Exactly solvable pieces for the spin-3/2 Heisenberg model on the trellis lattice, J = (1/3, 1, 1/2)

Spins 3/2 sit on the infinite trellis lattice (3³.4²). Its 2D cell has two sites (A1, A2), and A1(1,0) is A1 shifted by (1,0) cells. Each cell's five bonds form three symmetry classes:
class 1, J₁ = 1/3: A1–A1(1,0), A2–A2(1,0) (making chains)
class 2, J₂ = 1: A1–A2, A1–A2(1,0) (making chains)
class 3, J₃ = 1/2: A1–A2(0,1) (making dimers)
H = Σ J Sᵢ·Sⱼ counts each bond once, with ħ = 1. Bound the ground-state energy per site, e.

Decimal bounds are rounded outwards (lower ones down, upper ones up). Gaps and percentages come from the printed numbers.

Let cₖ be the mean of ⟨S·S⟩ over class k. The classes have 1, 1 and 1/2 bonds per site, so e = (1/3)c₁ + c₂ + (1/4)c₃. An operator inequality on a small piece, averaged over its symmetry copies, constrains c₁, c₂ and c₃ in any state. Minimizing e under such constraints gives a lower bound. A piece's sites are numbered as listed, and a sum of spins shares its letter with its quantum number.

Single bonds allow −15/4 ≤ c₁, c₂, c₃ ≤ 9/4, so e ≥ −95/16, with the optimum c = (−15/4, −15/4, −15/4).

Stars.
(a) On the three-arm star {A1, A2, A2(1,0), A2(0,1)}, K = S₂+S₃+S₄ and T = S₁+K give S₁·K = (1/2)T(T+1) − (1/2)K(K+1) − 15/8, with minimum −33/4 at (K, T) = (9/2, 3) (next −27/4 at (7/2, 2), then −21/4 at (5/2, 1)). Its bonds 1–2, 1–3 (class 2) and 1–4 (class 3) give 2c₂ + c₃ ≥ −33/4, which the last optimum's −45/4 violates.
(b) The three-arm star {A1, A2, A1(1,0), A2(1,0)} has the levels of (a). Its bonds 1–3 (class 1) and 1–2, 1–4 (class 2) give c₁ + 2c₂ ≥ −33/4, which the last optimum's −45/4 violates.
(c) On the four-arm star {A1, A2, A1(1,0), A1(−1,0), A2(1,0)}, K = S₂+S₃+S₄+S₅ and T = S₁+K give S₁·K = (1/2)T(T+1) − (1/2)K(K+1) − 15/8, with minimum −21/2 at (K, T) = (6, 9/2) (next −9 at (5, 7/2), then −15/2 at (4, 5/2)). Its bonds 1–3, 1–4 (class 1) and 1–2, 1–5 (class 2) give 2c₁ + 2c₂ ≥ −21/2, which the last optimum's −15 violates.
By (a), (b) and (c), e = (1/4)(2c₂ + c₃) + (1/6)(c₁ + 2c₂) + (1/12)(2c₁ + 2c₂) ≥ −33/16 − 11/8 − 7/8 = −69/16, now at c = (−9/4, −3, −9/4).

Simplices.
(d) On the triangle {A1, A2, A2(1,0)}, T = S₁+S₂+S₃ gives S₁·S₂ + S₁·S₃ + S₂·S₃ = (1/2)T(T+1) − 45/8, with minimum −21/4 at T = 1/2 (next −15/4 at 3/2, then −5/4 at 5/2). Its bonds 2–3 (class 1) and 1–2, 1–3 (class 2) give c₁ + 2c₂ ≥ −21/4, which the last optimum's −33/4 violates.
By c₃ ≥ −15/4, (a) and (d), e = (1/12)c₃ + (1/6)(2c₂ + c₃) + (1/3)(c₁ + 2c₂) ≥ −5/16 − 11/8 − 7/4 = −55/16, now at c = (−3/4, −9/4, −15/4).

Complete multipartite pieces gain nothing, as c = (−3/4, −9/4, −15/4) still satisfies both inequalities kept for these pieces: 2c₁ + 2c₂ ≥ −12, from equal weights on the square {A1, A2, A1(−1,0), A2(1,0)} (opposite corners first); and 2c₁ + 2c₃ ≥ −12, from equal weights on the square {A1, A2(1,1), A1(1,0), A2(0,1)} (opposite corners first).

Pieces with weighted inner bonds.
(e) On the triangle {A1, A2, A2(1,0)}, K = S₂+S₃ and T = S₁+K give 2S₁·K + S₂·S₃ = T(T+1) − (1/2)K(K+1) − 15/2, with minimum −39/4 at (K, T) = (2, 1/2) and (3, 3/2) (next −31/4 at (1, 1/2), then −27/4 at (2, 3/2)). Its bonds 2–3 (class 1) and 1–2, 1–3 (class 2), counted with their weights, give c₁ + 4c₂ ≥ −39/4, which the last optimum's −39/4 just meets.
(f) On the braced square {A1(−1,0), A2(1,0), A1, A2}, K = S₁+S₂, L = S₃+S₄ and T = K+L give K·L + 2S₃·S₄ = (1/2)T(T+1) + (1/2)L(L+1) − (1/2)K(K+1) − 15/2, with minimum −19/2 at (K, L, T) = (3, 1, 2) and (3, 2, 1) (next −17/2 at (2, 1, 1)). Its bonds 1–3, 2–4 (class 1) and 1–4, 2–3, 3–4 (class 2), counted with their weights, give 2c₁ + 4c₂ ≥ −19/2, which the last optimum's −21/2 violates.
(g) On the tailed triangle {A1, A2(0,1), A2, A2(1,0)}, K = S₃+S₄, L = S₂+K and T = S₁+L give 2S₁·L + S₃·S₄ = T(T+1) − L(L+1) + (1/2)K(K+1) − 15/2, with minimum −57/4 at (K, L, T) = (2, 7/2, 2) and (3, 9/2, 3) (next −53/4 at (1, 5/2, 1)). Its bonds 3–4 (class 1), 1–3, 1–4 (class 2) and 1–2 (class 3), counted with their weights, give c₁ + 4c₂ + 2c₃ ≥ −57/4, which the last optimum's −69/4 violates.
By (e), (f) and (g), e = (1/24)(c₁ + 4c₂) + (1/12)(2c₁ + 4c₂) + (1/8)(c₁ + 4c₂ + 2c₃) ≥ −13/32 − 19/24 − 57/32 = −143/48, now at c = (1/4, −5/2, −9/4).

Trial states give upper bounds.
Point the spins in a plane, with A1 at 0°, A2 at 135°, and turn them by 90° and 45° per cell along the two axes. Then c₁ = (9/4)cos 90°, c₂ = (9/4)cos 135° and c₃ = (9/4)cos 180°, so e ≤ −2.1534.
Put A2 down and A1 up in every cell. Then 0 of 2, 2 of 2 and 1 of 1 bonds are antiparallel, so c = (9/4, −9/4, −9/4) and e ≤ −33/16 = −2.0625.
On each antiparallel bond, with i up and j down, now apply exp(−2iθ SˣᵢSʸⱼ), and write s = sin θ, u = cos θ. These gates commute, and a partner of spin S shortens a site's mean spin by u^(2S). Summing 2S over a site's partners gives m = 9. With g = uᵐ⁻¹, a gated bond's ⟨S·S⟩ is multiplied by gᵢgⱼ + s(gᵢ + gⱼ), and any other's by u^(2S) for each partner that its ends don't share:
  c₁ = (9/4)u¹²
  c₂ = −(9/4)u¹⁶ − (9/2)su⁸
  c₃ = −(9/4)u¹⁶ − (9/2)su⁸
At s = 0.14, c ≈ (1.9980, −2.5025, −2.5025) and e ≤ −2.4621.
Or isolate the bond {A1, A2}, repeated in every cell. Rotation-averaged ground states make all other bonds vanish. So e ≤ (−15/4)/2 = −15/8 = −1.875.

Each row keeps the pieces above it, except in the last column. Gaps run from the exact fractions above to the −2.4621 of the gated state, relative to its magnitude.
pieces added | inequalities kept for these pieces (the strongest for each left side) | e ≥ | gap | e ≥ from these and single bonds
single bonds | 6 | −5.9375 | 141% | −5.9375
stars | 13 | −4.3125 | 75% | −4.3125
simplices | 1 | −3.4375 | 40% | −3.9375
complete multipartite pieces | 2 | −3.4375 | 40% | −5.4375
pieces with weighted inner bonds | 77 | −2.9792 | 21% | −2.9792
The last column also rests on:
  for simplices, e = (1/3)c₂ + (1/4)c₃ + (1/3)(c₁ + 2c₂) ≥ −5/4 − 15/16 − 7/4 = −63/16
  for complete multipartite pieces, e = (2/3)c₂ + (1/4)c₃ + (1/6)(2c₁ + 2c₂) ≥ −5/2 − 15/16 − 2 = −87/16
Of the inequalities kept in all rows together, 84 aren't printed above, as no bound in the table needs them.

So −2.9792 ≤ e ≤ −2.4621. The gated state leaves slack 1.7380 in (e), 3.4860 in (f) and 1.2330 in (g). Multiplied by 1/24, 1/12 and 1/8, that is 14%, 56% and 30% of the gap of 0.5171. With e ≤ −2.4621, single bonds and the lettered inequalities force −3.000 ≤ c₂ ≤ −0.274; c₃ ≤ −0.181.

Varying J₁ alone also uses:
  2c₁ + c₃ ≥ −33/4, from equal weights on the three-arm star {A1, A1(1,0), A1(−1,0), A2(0,1)}
  7c₁ + 4c₂ ≥ −93/4, from weights 3 (4–5) and 2 (1–2, 1–3, 1–4, 1–5) on the 5-site piece {A1, A1(1,0), A1(−1,0), A2, A2(1,0)}
  8c₁ + 14c₂ ≥ −69/2, from weights 4 (1–2, 1–3, 1–4, 1–5) and 3 (2–3, 4–5) on the bow tie {A1, A2, A1(−1,0), A1(1,0), A2(1,0)}
  7c₁ + 4c₂ + 2c₃ ≥ −111/4, from weights 3 (5–6) and 2 (1–2, 1–3, 1–4, 1–5, 1–6) on the 6-site piece {A1, A1(1,0), A1(−1,0), A2(0,1), A2, A2(1,0)}
  8c₁ + 14c₂ + 4c₃ ≥ −87/2, from weights 4 (1–2, 1–3, 1–4, 1–5, 1–6) and 3 (3–4, 5–6) on the 6-site piece {A1, A2(0,1), A2, A1(−1,0), A1(1,0), A2(1,0)}
The bound is then a broken line:
J₁ | optimal c | e ≥
0 to 1/4 | (9/4, −3, −9/4) | −57/16 + (9/4)J₁
1/4 to 3/8 | (1/4, −5/2, −9/4) | −49/16 + (1/4)J₁
3/8 to 9/16 | (−1/4, −9/4, −5/2) | −23/8 − (1/4)J₁
9/16 to 4/7 | (−5/4, −7/4, −9/4) | −37/16 − (5/4)J₁
4/7 to 7/4 | (−125/44, −37/44, −9/4) | −247/176 − (125/44)J₁
7/4 to 2 | (−3, −9/16, −9/4) | −9/8 − 3J₁